One electron on the bare nuclei of pyruvic acid

The 10 nuclei of C₃H₄O₃ are fixed by this idealized Z-matrix, in bohr and degrees:
C1
C2 C1 2.85
O3 C2 2.3 C1 123
C4 C2 2.9 C1 115 O3 180
O5 C4 2.3 C2 124 C1 0
O6 C4 2.5 C2 114 C1 180
H7 C1 2.05 C2 110 O3 120
H8 C1 2.05 C2 109 O3 0
H9 C1 2.05 C2 110 O3 −120
H10 O6 1.85 C4 106 C2 180
One nonrelativistic electron in ℝ³ has H = −½Δ − Σ Zᵢ/rᵢ in atomic units. We enclose the deepest levels of this ion, C₃H₄O₃⁴⁵⁺.

Bounds are rounded outwards (lower ones down, upper ones up). Percentages come from the printed numbers.

Near a nucleus Z, the other 9 attract by Φ + U₁ + U₂ + …, where the multipole Uₗ has the angular mean square (Mₗrˡ)²/(2l+1), so M₁ is the field. Its 1s level should be near e = −Z²/2 − Φ. Distances are shown rounded, but all sums use them unrounded.
C1: Φ = 6/2.85 + 8/4.53 + 6/4.85 + 8/5.43 + 8/7.06 + 3×1/2.05 + 1/8.34 ≈ 9.295, so e ≈ −27.295. The fields, 0.74 from C2, 0.39 from O3, 0.27 from O5, 0.26 from C4 and 5 more, combine to M₁ = 1.40; M₂ = 0.262 and M₃ = 0.202.
C2: Φ = 6/2.85 + 8/2.3 + 6/2.9 + 8/4.60 + 8/4.53 + 2×1/4.04 + 1/4.02 + 1/6.10 ≈ 12.064, so e ≈ −30.064. The fields, 1.5 from O3, 0.74 from C1, 0.71 from C4, 0.39 from O6 and 5 more, combine to M₁ = 0.566; M₂ = 0.756 and M₃ = 0.387.
O3: Φ = 6/4.53 + 6/2.3 + 6/4.56 + 8/6.64 + 8/5.15 + 2×1/5.85 + 1/4.77 + 1/6.97 ≈ 8.703, so e ≈ −40.703. The fields, 1.1 from C2, 0.30 from O6, 0.29 from C1, 0.29 from C4 and 5 more, combine to M₁ = 2.04; M₂ = 0.591 and M₃ = 0.220.
C4: Φ = 6/4.85 + 6/2.9 + 8/4.56 + 8/2.3 + 8/2.5 + 2×1/5.33 + 1/6.58 + 1/3.50 ≈ 12.553, so e ≈ −30.553. The fields, 1.5 from O5, 1.3 from O6, 0.71 from C2, 0.39 from O3 and 5 more, combine to M₁ = 0.108; M₂ = 0.845 and M₃ = 0.462.
O5: Φ = 6/5.43 + 6/4.60 + 8/6.64 + 6/2.3 + 8/4.20 + 2×1/5.38 + 1/7.44 + 1/4.23 ≈ 8.870, so e ≈ −40.870. The fields, 1.1 from C4, 0.45 from O6, 0.28 from C2, 0.20 from C1 and 5 more, combine to M₁ = 2.10; M₂ = 0.611 and M₃ = 0.225.
O6: Φ = 6/7.06 + 6/4.53 + 8/5.15 + 6/2.5 + 8/4.20 + 2×1/7.64 + 1/8.54 + 1/1.85 ≈ 8.952, so e ≈ −40.952. The fields, 0.96 from C4, 0.45 from O5, 0.30 from O3, 0.29 from H10 and 5 more, combine to M₁ = 1.81; M₂ = 0.493 and M₃ = 0.203.

Cutting space into disjoint balls and their exterior, with Neumann conditions, lowers every level. For a nucleus alone in a ball of radius d, the slopes of hydrogen's regular s and p solutions at Zd give floors, in units of Z²: O (d = 0.7) has its first two levels above −0.503×64 and −0.181×64; C (d = 0.8) has its first two levels above −0.509×36 and −0.193×36; H (d = 0.6) has no level under −2.557. In C4's ball the others attract by at most Σ Z/(distance − 0.8) ≈ 6/4.05 + 6/2.1 + 8/3.76 + 8/1.5 + 8/1.7 + 2×1/4.53 + 1/5.78 + 1/2.70, which rounds up to 17.5. The exterior's potential is harmonic, so it is lowest on some ball's surface. For each ball, here are that attraction, the floors under its first two levels, and the floor under the potential on its surface.
ball | others | first | second | surface
C1 | 12.1 | −30.5 | −19.1 | −19.6
C2 | 16.5 | −34.9 | −23.5 | −24.0
O3 | 10.9 | −43.1 | −22.5 | −22.4
C4 | 17.5 | −35.9 | −24.5 | −25.0
O5 | 11.1 | −43.3 | −22.7 | −22.6
O6 | 11.3 | −43.5 | −22.9 | −22.8
H10 (the worst H) | 14.2 | −16.8 | – | −15.9
So at most 6 levels lie under ρ = −25, set by C4's surface, and the ground energy is at least −43.5, against −1058 for the united atom.

With that count, Temple's lower bound lies about σ²/(−25 − e) under the energy of a trial function with variance σ². A plain 1s has σ² ≈ M₁²/Z² + 9M₂²/2Z⁴ + 45M₃²/Z⁶. The factor 1 + Σ Uₗ(1/(lZ²) + r/((l+1)Z)), over l ≤ L, cancels those multipoles and gains about 9M₁²/4Z⁴ + 15M₂²/2Z⁶ + 525M₃²/8Z⁸.
C1: σ² ≈ 1.40²/36 + 0.262²/288 + 0.202²/1037 ≈ 0.055, and with every remainder bounded it is at most 0.055, costing 0.055/2.30 = 0.024. Polarizing gains 0.0034 + 1.1×10⁻⁵ + 1.6×10⁻⁶, and leaves σ² ≤ 0.00061, 0.00018, 0.00012 for L = 1, 2, 3.
C2: σ² ≈ 0.566²/36 + 0.756²/288 + 0.387²/1037 ≈ 0.011, and with every remainder bounded it is at most 0.012, costing 0.012/5.06 = 0.0024. Polarizing gains 0.00056 + 9.2×10⁻⁵ + 5.9×10⁻⁶, and leaves σ² ≤ 0.0023, 0.00021, 3.1×10⁻⁵ for L = 1, 2, 3.
O3: σ² ≈ 2.04²/64 + 0.591²/910 + 0.220²/5825 ≈ 0.065, and with every remainder bounded it is at most 0.066, costing 0.066/15.7 = 0.0042. Polarizing gains 0.0023 + 1.0×10⁻⁵ + 1.9×10⁻⁷, and leaves σ² ≤ 0.00060, 5.5×10⁻⁵, 4.3×10⁻⁵ for L = 1, 2, 3.
C4: σ² ≈ 0.108²/36 + 0.845²/288 + 0.462²/1037 ≈ 0.0030, and with every remainder bounded it is at most 0.0032, costing 0.0032/5.55 = 0.00058. Polarizing gains 2.0×10⁻⁵ + 0.00011 + 8.3×10⁻⁶, and leaves σ² ≤ 0.0029, 0.00028, 3.1×10⁻⁵ for L = 1, 2, 3.
O5: σ² ≈ 2.10²/64 + 0.611²/910 + 0.225²/5825 ≈ 0.069, and with every remainder bounded it is at most 0.070, costing 0.070/15.9 = 0.0044. Polarizing gains 0.0024 + 1.1×10⁻⁵ + 2.0×10⁻⁷, and leaves σ² ≤ 0.00064, 6.1×10⁻⁵, 4.7×10⁻⁵ for L = 1, 2, 3.
O6: σ² ≈ 1.81²/64 + 0.493²/910 + 0.203²/5825 ≈ 0.051, and with every remainder bounded it is at most 0.052, costing 0.052/16.0 = 0.0033. Polarizing gains 0.0018 + 7.0×10⁻⁶ + 1.6×10⁻⁷, and leaves σ² ≤ 0.00040, 3.7×10⁻⁵, 2.7×10⁻⁵ for L = 1, 2, 3.

Lehmann's method treats the 6 functions together: if (H−λ)(H−ρ) is negative on the span of m of them, m levels lie between λ and ρ. Terms between sites are bounded by Cauchy–Schwarz. This and Ritz's upper bounds take 0.8 s of interval arithmetic. The table has each level's enclosure without polarization, its widths before rounding as L grows, and the best enclosure.
level | near | L=0 | widths at L=1, 2, 3 | best | width/Φ
1 | O6 | [−40.9549, −40.9515] | 2×10⁻⁵, 2×10⁻⁶, 1×10⁻⁶ | [−40.953404, −40.953402] | 2×10⁻⁵%
2 | O5 | [−40.8743, −40.8698] | 4×10⁻⁵, 3×10⁻⁶, 3×10⁻⁶ | [−40.872328, −40.872324] | 5×10⁻⁵%
3 | O3 | [−40.7072, −40.7030] | 4×10⁻⁵, 3×10⁻⁶, 2×10⁻⁶ | [−40.705321, −40.705318] | 3×10⁻⁵%
4 | C4 | [−30.55384, −30.55326] | 0.0005, 5×10⁻⁵, 8×10⁻⁶ | [−30.553413, −30.553404] | 7×10⁻⁵%
5 | C2 | [−30.0664, −30.0641] | 0.0005, 4×10⁻⁵, 8×10⁻⁶ | [−30.064825, −30.064817] | 7×10⁻⁵%
6 | C1 | [−27.320, −27.295] | 0.0003, 7×10⁻⁵, 5×10⁻⁵ | [−27.29874, −27.29869] | 0.0005%

The O levels spread over at least 0.248, from O6 up to O3. The C levels spread over at least 3.25, from C4 up to C1. To more digits C1's e is in [−27.2952768, −27.2952767], so level 6 lies between 0.00341 and 0.00347 below it. The balls' −43.5 was 6.2% too low.